Pairing of 15 active electrons in Hückel levels of a truncated icosahedron: quasi-spin bounds

Above a frozen core, the model keeps three levels (t_1g, h_g, t_2u) at ε = 0, 0.92, 1.06 (in model units), with room for 3, 5, 3 time-reversed pairs. Of the 15 electrons, one in h_g stays unpaired (seniority 1), and its fixed energy 0.92 is left out. With p_j pairs in level j, and S₊ = Σ S_j₊ creating a pair in any state,
H = 1.84 p₂ + 2.12 p₃ − G S₊S₋, G = 0.05.
Bound the lowest energy E in this sector.

Bounds are rounded outwards (lower ones down, upper ones up), and the terms that go into them to the safe side. Gaps come from the printed numbers, unless stated otherwise.

Blocking leaves Ω = 3, 4, 3 places for 7 pairs. The levels are quasi-spins 3/2, 2, 3/2, with S_j₊S_j₋ = p_j(Ω_j − p_j + 1). The Fermi sea p = (3, 4, 0) gives E ≤ 7.36 − 0.05·(3·1 + 4·1) = 7.01. The total quasi-spin is ≤ 5, so its Casimir gives S₊S₋ ≤ 7·4 = 28 and E ≥ 7.36 − 0.05·28 = 5.96. The state φ that attains 28 fills each level to 7/10, and has energy (7/10)·13.72 − 1.4 ≤ 8.2040.

Schur complement. The state φ draws 7 of 10 places without replacement, so its energy variance is (7·3/9)·[27.0256/10 − (13.72/10)²] ≤ 1.91375. Orthogonal to φ the quasi-spin is ≤ 4, so S₊S₋ ≤ 6·3 and H ≥ 7.36 − 0.05·18 = 6.46. The lower root of (8.204 − E)(6.46 − E) = 1.91375 gives E ≥ 5.6967.

Two-level pieces. Write H as a sum of two pieces, each with one step of the spectrum and a share of G, so that E is at least the sum of their minima. With q pairs above level k, a piece is tridiagonal in q, for two quasi-spins that Perron–Frobenius makes maximal.
k | piece | quasi-spins | q | lowest ≥
1 | 1.84 q − 0.0245 S₊S₋ | 3/2, 7/2 | 4 to 7 | 6.87987
2 | 0.28 q − 0.0255 S₊S₋ | 7/2, 3/2 | 0 to 3 | −0.30421
Piece 1 has diagonal (6.8945, 8.7345, 10.6725, 12.7085) and off-diagonal −0.0245·(√45, √48, √21). Shifted by −6.87987, its pivots are 0.0146, 0.00834, 0.337, 5.8 > 0.
Piece 2 has diagonal (−0.1785, −0.1025, 0.0755, 0.3555) and off-diagonal −0.0255·(√21, √48, √45). Shifted by 0.30421, its pivots are 0.126, 0.0931, 0.0444, 0.00073 > 0.
Summing both, E ≥ 6.5756.

Cauchy–Schwarz. Here the hole ordering S₊S₋ = S₋S₊ + 4 does better. With weights w = 0.07, 0.46, 0.47 of sum 1, S₋S₊ ≤ Σ S_j₋S_j₊/w_j, so H ≥ Σ f_j(p_j) − 0.2 with convex f_j:
f₁ = −(0.05/0.07)(p + 1)(3 − p), increments −0.7143, 0.7143, 2.1429
f₂ = 1.84 p − (0.05/0.46)(p + 1)(4 − p), increments 1.6226, 1.8400, 2.0574, 2.2748
f₃ = 2.12 p − (0.05/0.47)(p + 1)(3 − p), increments 2.0136, 2.2264, 2.4391
The 7 smallest increments end at 2.1429 (next: 2.2264) and give p = (3, 3, 1), so E ≥ 0 + 5.08521 + 1.69446 − 0.2 ≥ 6.5796.

Barta. No off-diagonal element of H is positive, so E is at least the least local energy Hψ/ψ of any ψ > 0. With the amplitude Π x_j^p_j on each placement of the 7 pairs, Hψ/ψ = Σ 2ε_j p_j − G[7 + (Σ p_j/x_j)(Σ (Ω_j − p_j) x_j)]. For x = 1, 0.228, 0.111, the five lowest of the 10 fillings p and the highest are
(3, 4, 0): 7.36 − 0.05·(7 + 20.54386·0.333) ≥ 6.6679
(3, 1, 3): 8.2 − 0.05·(7 + 34.413·0.684) ≥ 6.6730
(0, 4, 3): 13.72 − 0.05·(7 + 44.57089·3) ≥ 6.6843
(3, 3, 1): 7.64 − 0.05·(7 + 25.16691·0.45) ≥ 6.7237
(3, 2, 2): 7.92 − 0.05·(7 + 29.78995·0.567) ≥ 6.7254
(1, 4, 2): 11.6 − 0.05·(7 + 36.56188·2.111) ≥ 7.3908
So E ≥ 6.6679.

The projected BCS state (S₁₊ + 0.17 S₂₊ + 0.077 S₃₊)⁷|blocked⟩/7! has a squared norm of about 3.04×10⁻⁶, the t⁷ coefficient of (1 + t)³ (1 + 0.0289 t)⁴ (1 + 0.005929 t)³. It has ⟨p⟩ ≈ 2.98, 3.05, 0.972 and, from unrounded values, Σ 2ε_j⟨p_j⟩ ≤ 7.675558 and ⟨S₊S₋⟩ ≥ 18.912986, so E ≤ 7.675558 − 0.05·18.912986 ≤ 6.72991. Barta's least and greatest local energies Hψ/ψ for a converged ψ > 0 (10 components, 9 ms) give 6.72875 ≤ E ≤ 6.72876, with ⟨p⟩ ≈ 2.98, 3.06, 0.960. That upper bound is a gain of 0.28124 on the sea, of which this projected state misses 0.41%.

The column G = 0.05 gives the gap from each lower bound above to 6.72876, as a share of that gain. The other two use their own gains, and retuned, unrounded bounds.
method | G = 0.0125 | G = 0.05 | G = 0.2 | time
Casimir | 2628% | 273% | 55% | <1 ms
Schur | 8428% | 367% | 28% | <1 ms
two-level pieces | 89% | 54% | 4.4% | 8 ms
Cauchy–Schwarz | 1.8% | 53% | 23% | 30 ms
Barta | 141% | 22% | 2.9% | 20 ms